Proving the ground-state spin of a seven-site cluster with 12 bonds as the repulsion varies

The seven sites have one orbital each, and the 12 bonds are 1–2–3–4–5–6, 1–3, 1–4, 2–4, 2–6, 2–7, 4–6 and 5–7. The Hamiltonian is H = −t Σ hᵢⱼ + U Σ nᵢ↑nᵢ↓, where hᵢⱼ = Σσ (c†ᵢσ cⱼσ + h.c.) hops along a bond. Here t = −1, so energies are in units of |t|.

E(S) is the finite model's lowest energy with five electrons and total spin S. Which spin is lowest at each point of 12 ≤ U ≤ 24?

Lower bounds are rounded down, intervals where the spin is proved are rounded inwards, and those that contain a crossing outwards. Percentages come from the printed intervals.

The one-electron levels are −2.226, −1.607, −1, −0.412, 0.291, 1.265 and 3.689, so five free electrons leave an open shell, with one in the orbital at −1. Values on a grid prove nothing in between, but each E is a minimum of functions linear in U, and so is concave. It therefore lies above the chord through any two lower bounds, between their points, and below the straight line ⟨H(U)⟩ of any one trial state, whose slope is that state's number of doubly occupied sites. The lower bounds below come from verified Cholesky factorizations (the numbers of multiplets are 490 for S = 1/2 and 224 for S = 3/2; 0.3 s in all), and the lines from the lowest state at each point, rounded upwards.

U | E(1/2) ≥ | line above E(1/2) | E(3/2) ≥ | line above E(3/2) | other spins ≥
12 | −5.5844 | −6.193 + 0.0508U | −5.5147 | −5.914 + 0.0333U | −4.9540
16 | −5.4309 | −5.8945 + 0.029U | −5.4128 | −5.7241 + 0.0195U | −4.9540
20 | −5.3380 | −5.7095 + 0.0186U | −5.3499 | −5.6035 + 0.0127U | −4.9540
24 | −5.2761 | −5.585 + 0.0129U | −5.3074 | −5.5207 + 0.0089U | −4.9540

The lines above E(3/2) from U = 20 and 24 meet at U ≈ 21.789, at a height of −5.3268. The nearest rival chord, under E(1/2), is at −5.3103 there and clears both ends too, so S = 3/2 on that whole interval. Between U = 16 and 20, the chord under E(3/2) minus the line −5.8945 + 0.029U above E(1/2) goes from 0.0177 to −0.0354, which gives S = 1/2 from 16 up to 17.33. Between U = 20 and 16, the chord under E(1/2) minus the line −5.6035 + 0.0127U above E(3/2) goes from 0.0115 to −0.0306, which gives S = 3/2 from 20 down to 18.91. The points were chosen one at a time, each near the middle of a long stretch that was still open. Using every interval's chords and the lines from its two ends, they decide this much:

point added | proved | share of the range left open
12 and 24 | S = 1/2 on (12, 14.04); S = 3/2 on (22.16, 24) | 68%
20 | S = 1/2 on (12, 14.27); S = 3/2 on (19.37, 24) | 43%
16 | S = 1/2 on (12, 17.33); S = 3/2 on (18.91, 24) | 13%

The doublet and the quartet cross somewhere in 17.33 ≤ U ≤ 18.91. At U = 20 their lines' slopes are 0.0186 and 0.0127, so raising U favours the quartet.